Moment bounds for two spin-3/2 ions joined by a ligand at 90°

The cluster has eight orbitals and 10 electrons, with model parameters in eV:
- ions A and B: orbitals d₁, d₂ and d₃ at ε = −16; U = 8, J = 1
- ligand L: orbitals x and y at ε = −8; U = 4, J = 0.8
Each atom has Σ εᵢnᵢ + U Σ nᵢ↑nᵢ↓, plus Kanamori's (U − 5J/2)nᵢnⱼ − 2J Sᵢ·Sⱼ + J(c†ᵢ↑c†ᵢ↓cⱼ↓cⱼ↑ + h.c.) for each pair of its orbitals. The hopping −t Σσ (c†ᵢσ cⱼσ + h.c.) has t = 0.57 for A(d₁)–L(x), A(d₁)–L(y) and B(d₁)–L(y); t = −0.57 for B(d₁)–L(x); t = 0.1 for A(d₁)–B(d₁).

E(S) is this finite model's lowest energy with total spin S, measured from −82 eV, the rounded minimum without hopping. Do high-degree operators on single atoms or bilinears between atoms give the better lower bound?

Bounds are rounded outwards (lower ones down, upper ones up). Gaps and percentages come from the printed numbers, and those marked ≤ are rounded up.

Writing n(s) for n electrons with spin s, the interacting atoms have these lowest energies at and near their fillings:
- A and B: 2(0) at −25; 2(1) at −27; 3(1/2) at −30; 3(3/2) at −33; 4(0) at −27; 4(1) at −29
- L: 2(0) at −12.8; 2(1) at −14.4; 3(1/2) at −16; 4(0) at −16

Without hopping, a lowest state has 3(3/2) on A, 4(0) on L and 3(3/2) on B, at −33 − 16 − 33. With it, numerical eigenvectors give E(0) ≤ −0.31279, E(1) ≤ −0.31250, E(2) ≤ −0.31193 and E(3) ≤ −0.3110. For certified lower bounds we minimize ⟨H⟩ over symmetric moments that make ⟨X†Y⟩ positive semidefinite for X and Y in one list for the whole cluster, in a state annihilated by Σnᵢ − 10, by the total Sᶻ − S and S⁺, and by operators that lead to an impossible sector. The list always has 1, c, c† and the bilinears within each atom.

One route adds the bilinears between atoms, which gives the D, Q and G conditions. The other makes each interacting atom's density matrix positive, and adds the spin-½ parts of its cubic operators c†cc and quintic ones c†c†ccc, with adjoints, in which just one orbital, a hopping one, appears an odd number of times. For example, with A's orbitals numbered in order, the commutator of c₁↑ with that atom's energy is −16c₁↑ + 8n₁↓c₁↑ + 5n₂↑c₁↑ + 6n₂↓c₁↑ − S⁻₂c₁↓ + c†₁↓c₂↓c₂↑ + 5n₃↑c₁↑ + 6n₃↓c₁↑ − S⁻₃c₁↓ + c†₁↓c₃↓c₃↑. Spin dressing adds Sᶻc↑ + S⁻c↓, with an ion's spin and another atom's hopping electron.

constraints | moments for each S | seconds | E(0) ≥ | E(1) ≥ | E(2) ≥ | gap/|E(0)|
atomic density matrices | 125, 249, 249 | 1.0 | −0.510 | −0.460 | −0.3889 | 63%
those + cubic | 245, 489, 489 | 1.8 | −0.3244 | −0.3236 | −0.3208 | 3.7%
those + cubic + quintic | 885, 1769, 1769 | 26 | −0.3230 | −0.3224 | −0.3195 | 3.3%
DQG | 159, 364, 364 | 1.2 | −0.31313 | −0.31275 | −0.31196 | 0.11%
DQG + atomic density matrices | 201, 447, 447 | 3.5 | −0.31310 | −0.31270 | −0.31196 | 0.099%
both routes | 921, 1887, 1887 | 30 | −0.31289 | −0.31269 | −0.31195 | 0.032%
both + spin dressing | 1124, 2343, 2343 | 45 | −0.31284 | −0.31260 | −0.31195 | ≤0.02%

For the singlet, which hopping takes down to −0.313 eV, DQG ends within 0.34 meV, while the atomic route leaves 10.21 meV. These are some uncertified optimal moments for S = 0, each rounded on its own, where a hop is Σσ (c†c + h.c.).

mean of | first row | with cubic | DQG | last row | trial state, symmetrized
electrons in A(d₁) | 1.000 | 1.015 | 1.035 | 1.035 | 1.035
electrons in A(d₂) | 1.018 | 1.012 | 1.000 | 1.000 | 1.000
electrons in L(x) | 1.929 | 1.961 | 1.963 | 1.963 | 1.963
electrons in L(y) | 1.997 | 1.962 | 1.967 | 1.966 | 1.966
electrons in B(d₁) | 1.000 | 1.015 | 1.035 | 1.035 | 1.035
electrons in B(d₂) | 1.018 | 1.012 | 1.000 | 1.000 | 1.000
spin squared on A | 3.685 | 3.680 | 3.688 | 3.688 | 3.688
spin squared on B | 3.685 | 3.680 | 3.688 | 3.688 | 3.688
hop A(d₁)–L(x) | 0.524 | 0.285 | 0.272 | 0.270 | 0.269
hop A(d₁)–L(y) | 0.020 | 0.268 | 0.247 | 0.251 | 0.251
hop A(d₁)–B(d₁) | 1.857 | 0.084 | 0.066 | 0.055 | 0.054
hop L(x)–B(d₁) | −0.524 | −0.285 | −0.272 | −0.270 | −0.269
spin product of A and B | −3.657 | −3.651 | −3.662 | −3.662 | −3.662

Scaling every hopping changes the comparison as follows.

S | factor | E(S) ≤ | with cubic | gap | DQG | gap
0 | 0.25 | −0.020409 | −0.02060 | 0.94% | −0.020451 | 0.21%
0 | 0.5 | −0.08089 | −0.0822 | 1.6% | −0.08104 | 0.19%
0 | 2 | −1.1241 | −1.232 | 9.6% | −1.1260 | 0.17%
0 | 4 | −3.5123 | −4.105 | 17% | −3.5314 | 0.54%
1 | 0.25 | −0.020382 | −0.02059 | 1.0% | −0.020401 | ≤0.10%
1 | 0.5 | −0.080795 | −0.0822 | 1.7% | −0.080864 | 0.085%
1 | 2 | −1.1239 | −1.224 | 8.9% | −1.1256 | 0.15%
1 | 4 | −3.5132 | −4.076 | 16% | −3.5283 | 0.43%
2 | 0.25 | −0.020328 | −0.02052 | 0.94% | −0.020330 | ≤0.01%
2 | 0.5 | −0.080597 | −0.0818 | 1.5% | −0.080600 | ≤0.01%
2 | 2 | −1.12344 | −1.1898 | 5.9% | −1.12367 | 0.020%
2 | 4 | −3.5150 | −3.887 | 11% | −3.5167 | 0.048%